The order of the low levels of LiH₂³⁺ (isosceles triangle with apex angle 90°, R = 1.25 bohr)

Two electrons move in the continuum around fixed nuclei: Li and H(2) are each a distance R from H(1), at an angle of 90°, where R = 1.25. In atomic units Ĥ = h₁ + h₂ + 1/r₁₂, with h = −∇²/2 − 3/r_Li − 1/r_H(1) − 1/r_H(2). Energies omit the nuclear repulsion, 1/1.25 + 3/1.25 + 3/1.768 ≈ 4.897. The point group is Cs, with Li at (0.56, 0, 0), H(1) at (−0.56, −0.56, 0) and H(2) at (−1.12, 0.56, 0). Levels are numbered 1¹A′, 2¹A′, … in each sector. How much of their order can be proved?

Bounds are rounded outwards (lower ones down, upper ones up). Gaps come from the printed numbers.

The states of h below −0.95 are counted by the eigenvalues above 1 of its Birman–Schwinger kernel. Expanding that in 1518 Sturmians, with a bound on the rest, shows that eigenvalue number 15 is at most 0.96, so there are only 14: 10×a′ + 4×a″. Gaussian orbitals |i⟩ approximate those, and 10×a′ + 4×a″ more allow for correlation. Bounds on their residuals prove h ≥ Σ eᵢ|i⟩⟨i| − 0.95(1 − P), where P projects on all 28. These are the main ones used below, with their radius about the centre of charge, their mean inverse distance from each kind of centre (which shows where they sit) and their e:

orbital | √⟨r²⟩ | ⟨1/r_Li⟩ | ⟨1/r_H(1)⟩ | ⟨1/r_H(2)⟩ | e
1a′ | 0.772 | 2.97 | 0.84 | 0.58 | −5.894
2a′ | 1.22 | 0.92 | 1.33 | 1.07 | −3.145
3a′ | 1.47 | 0.81 | 0.86 | 0.78 | −2.424
1a″ | 1.52 | 0.85 | 0.69 | 0.56 | −2.255
4a′ | 2.0 | 0.83 | 0.51 | 0.41 | −1.961
5a′ | 2.0 | 0.68 | 0.62 | 0.85 | −1.629

Without repulsion a configuration has its bare energy, the sum of its e. A state with an electron outside P is only known to lie above −5.894 − 0.95 = −6.844, a ceiling on every bound from these orbitals. Bazley's projection restores part of the repulsion: by Cauchy–Schwarz, 1/r₁₂ is at least the operator that is (Q r₁₂ Q)⁻¹ on a set Q of configurations and 0 elsewhere, so that replacement lowers every level. Here Q holds all 784 products, and the true Ĥ in the same space gives upper bounds (11 s). Each gap is relative to the level's distance below the one-electron ion at −5.891.

level | leading configuration (uncertified) | its bare energy | lower | upper | gap
1¹A′ | (1a′)² 96% | −5.894 − 5.894 = −11.788 | −10.211 | −10.082 | 3.1%
1³A′ | 1a′ 2a′ 98% | −5.894 − 3.145 = −9.039 | −8.347 | −8.335 | 0.49%
2¹A′ | 1a′ 2a′ 92% | −5.894 − 3.145 = −9.039 | −8.213 | −8.168 | 2.0%
2³A′ | 1a′ 3a′ 96% | −5.894 − 2.424 = −8.318 | −7.635 | −7.624 | 0.63%
3¹A′ | 1a′ 3a′ 92% | −5.894 − 2.424 = −8.318 | −7.573 | −7.552 | 1.3%
1³A″ | 1a′ 1a″ 95% | −5.894 − 2.255 = −8.149 | −7.455 | −7.441 | 0.90%
1¹A″ | 1a′ 1a″ 91% | −5.894 − 2.255 = −8.149 | −7.392 | −7.368 | 1.6%
3³A′ | 1a′ 4a′ 94% | −5.894 − 1.961 = −7.855 | −7.245 | −7.231 | 1.0%
4¹A′ | 1a′ 4a′ 86% | −5.894 − 1.961 = −7.855 | −7.181 | −7.148 | 2.6%
4³A′ | 1a′ 5a′ 89% | −5.894 − 1.629 = −7.523 | −6.992 | −6.958 | 3.2%
5¹A′ | 1a′ 5a′ 91% | −5.894 − 1.629 = −7.523 | −6.944 | −6.879 | 6.6%

The same calculation puts every other level at −6.865 or above, so exactly 6·1 + 5·3 = 21 states lie lower, counting each level's spin and spatial degeneracy. The proved order is 1¹A′ < 1³A′ < 2¹A′ < 2³A′ < 3¹A′ < 1³A″ < 1¹A″ < 3³A′ < 4¹A′ < 4³A′ < 5¹A′.

Separate Temple–Lehmann bounds with correlated Gaussians narrow 1¹A′ to [−10.0919029, −10.0918833], 1³A′ to [−8.336881, −8.336606] and 2¹A′ to [−8.1759, −8.1746].

Where one configuration makes up at least half of both a triplet and a singlet of the same symmetry, the best of these enclosures test Hund's rule. The means are those of the pure configuration in each spin:

configuration | levels | ⟨r₁₂⟩ | ⟨1/r₁₂⟩ | singlet − triplet | lower level
1a′ 2a′ | 1³A′, 2¹A′ | 1.58, 1.46 | 0.729, 0.927 | [0.160706, 0.162281] | triplet
1a′ 3a′ | 2³A′, 3¹A′ | 1.61, 1.51 | 0.732, 0.854 | [0.051, 0.083] | triplet
1a′ 1a″ | 1³A″, 1¹A″ | 1.58, 1.47 | 0.754, 0.889 | [0.049, 0.087] | triplet
1a′ 4a′ | 3³A′, 4¹A′ | 1.80, 1.74 | 0.663, 0.802 | [0.050, 0.097] | triplet
1a′ 5a′ | 4³A′, 5¹A′ | 2.12, 2.08 | 0.586, 0.672 | [0.014, 0.113] | triplet